Ground state of 19 particles with the inverse-cube repulsion 1/r³ on a prolate spheroid

19 identical classical particles lie on the spheroid ρ² + (z/1.5)² = 1 (ρ is the distance from the z axis). Each of the 171 pairs adds v = 1/r³, with r the straight-line distance. Enclose the lowest energy E₀ over all configurations.

Bounds are rounded outwards (lower ones down, upper ones up). Gaps come from the printed bounds.

The tangent in r² at r = 2.18 gives v ≥ 0.2413 − 0.030466r² (rounded outwards). All points lie in a ball of squared radius 2.25, so Σ_pairs r² ≤ 812.25, and E₀ ≥ 16.5. A regular 19-gon at ρ = 1 has the distances 0.329, 0.649, 0.952, 1.228, 1.471, 1.674, 1.832, 1.939, 1.993. Unrounded, they give v = 28.03, 3.651, 1.159, 0.5395, 0.3139, 0.2130, 0.1628, 0.1372, 0.1263, so E₀ ≤ 653.

The best of 600 numerical descents (point group C2), with its particles grouped by place on the meridian, and with distances and energies from the unrounded positions:
particles | ρ | z | azimuths φ (°) | nearest r | Σv within
1 | 0.351 | 1.404 | 181 | 0.875 | 0
2 | 0.6 to 0.62 | 1.18 to 1.19 | 38 305 | 0.87 to 0.89 | 1.41
1 | 0.822 | 0.854 | 108 | 0.905 | 0
2 | 0.9 to 0.91 | 0.62 to 0.65 | 175 237 | 0.935 | 1.22
3 | 0.96 to 0.99 | 0.23 to 0.43 | 0 59 295 | 0.91 to 0.97 | 2.14
1 | 1 | 0 | 131 | 0.942 | 0
3 | 0.96 to 0.99 | −0.43 to −0.23 | 202 262 327 | 0.91 to 0.97 | 2.14
2 | 0.9 to 0.91 | −0.65 to −0.62 | 24 87 | 0.935 | 1.22
1 | 0.822 | −0.854 | 153 | 0.905 | 0
2 | 0.6 to 0.62 | −1.19 to −1.18 | 224 317 | 0.87 to 0.89 | 1.41
1 | 0.351 | −1.404 | 80 | 0.875 | 0
Pairs between rows add 64.86. The total, verified and rounded up, gives E₀ ≤ 74.40.

Let K(x, x′) = Σ_m K_m(s, s′) cos m(φ − φ′), s being the place on the meridian. If each K_m is a positive semidefinite form in a few functions of s, then Σ_ij K, with i = j included, is a sum of squares. Subtracting it and sharing the one-body terms among the pairs gives E₀ ≥ 171 min [v − 2K(x, x′) + W(x) + W(x′)] with W = −K(x, x)/18. With functions adapted to the trial configuration above, a semidefinite program picks K at sampled positions, and the minimum is then bounded rigorously on small cells that cover all positions. Its dual, the relaxed optimum, is a pair distribution that no configuration need have. The table gives its (uncertified) particle count and mean z in zones cut midway between the rows above. Gaps are relative to 19a|v′(a)| = 75.9, with a = 0.909 the median nearest distance.
functions for m = 0, 1, … | relaxed optimum | lower bound | gap | seconds
5 2 1 | 1.81 at 1.37, 1.93 at 1.18, 1.24 at 0.99, 0.02 at 0.65, 2.12 at 0.26, 4.87 at ≈0, 1.93 at −0.25, 0.04 at −0.62, 1.23 at −0.99, 1.68 at −1.15, 2.13 at −1.35 | 47.2 | 36% | 7.5
6 4 3 1 | 1.45 at 1.5, 0.18 at 1.12, 2.39 at 0.87, 2.55 at 0.64, 2.52 at 0.43, 0.76 at −0.01, 2.65 at −0.42, 2.54 at −0.64, 2.37 at −0.87, 0.13 at −1.17, 1.46 at −1.5 | 63.5 | 14% | 8.5
9 6 5 4 2 1 | 1.09 at 1.47, 0.57 at 1.14, 3.62 at 0.92, 0.73 at 0.65, 1.18 at 0.36, 4.54 at ≈0, 1.35 at −0.35, 0.52 at −0.66, 3.64 at −0.91, 0.68 at −1.13, 1.08 at −1.47 | 72.63 | 2.3% | 5.8
11 9 8 7 6 4 3 2 | 1.1 at 1.42, 1.56 at 1.15, 1.73 at 0.89, 1.57 at 0.68, 2.53 at 0.31, 1.99 at ≈0, 2.48 at −0.31, 1.43 at −0.65, 1.91 at −0.87, 1.61 at −1.15, 1.09 at −1.42 | 73.49 | 1.2% | 9.1
13 12 12 11 9 8 7 5 4 3 1 | 1.17 at 1.4, 1.38 at 1.17, 1.87 at 0.9, 1.53 at 0.65, 2.61 at 0.32, 1.89 at ≈0, 2.52 at −0.32, 1.44 at −0.63, 1.87 at −0.87, 1.59 at −1.16, 1.13 at −1.4 | 73.58 | 1.1% | 18

Of the best kernel's gap of 0.82 (with shares from unrounded values), 36% is the trial's Σ_ij K, led by m = 2 (8%), m = 3 (6%), m = 1 (6%) and m = 4 (6%). Passing from sampled positions to whole cells loses 15%, and the rest is pairs above the minimum.

The number n of particles with |z| < 1.5 cos(11π/32) ≈ 0.707 is 11 in the trial and 9.33 in the best kernel's relaxed optimum. Adding up the table's zones by their means would give 9.99, but the cut runs through a zone. Once n is fixed, pairs with two, one or no particles there can have separate minima. For n = 11 a new kernel gives 55 × 0.43053 + 88 × 0.43041 + 28 × 0.43013 ≥ 73.59. One more kernel is made for n = 0 to 10 together and one for n = 12 to 19 together (42 s in all), and each n takes the best bound from any kernel, the earlier ones included:
n | E, at least
0 to 1 | 73.61
2 to 6 | 73.60
7 to 11 | 73.59
12 | 73.60
13 | 73.63
14 | 73.68
15 | 73.72
16 | 73.76
17 | 73.80
18 | 73.84
19 | 73.87
No value of n is ruled out. In all, 73.59 ≤ E₀ ≤ 74.40, a gap of 1.1% against the tangent's 76%.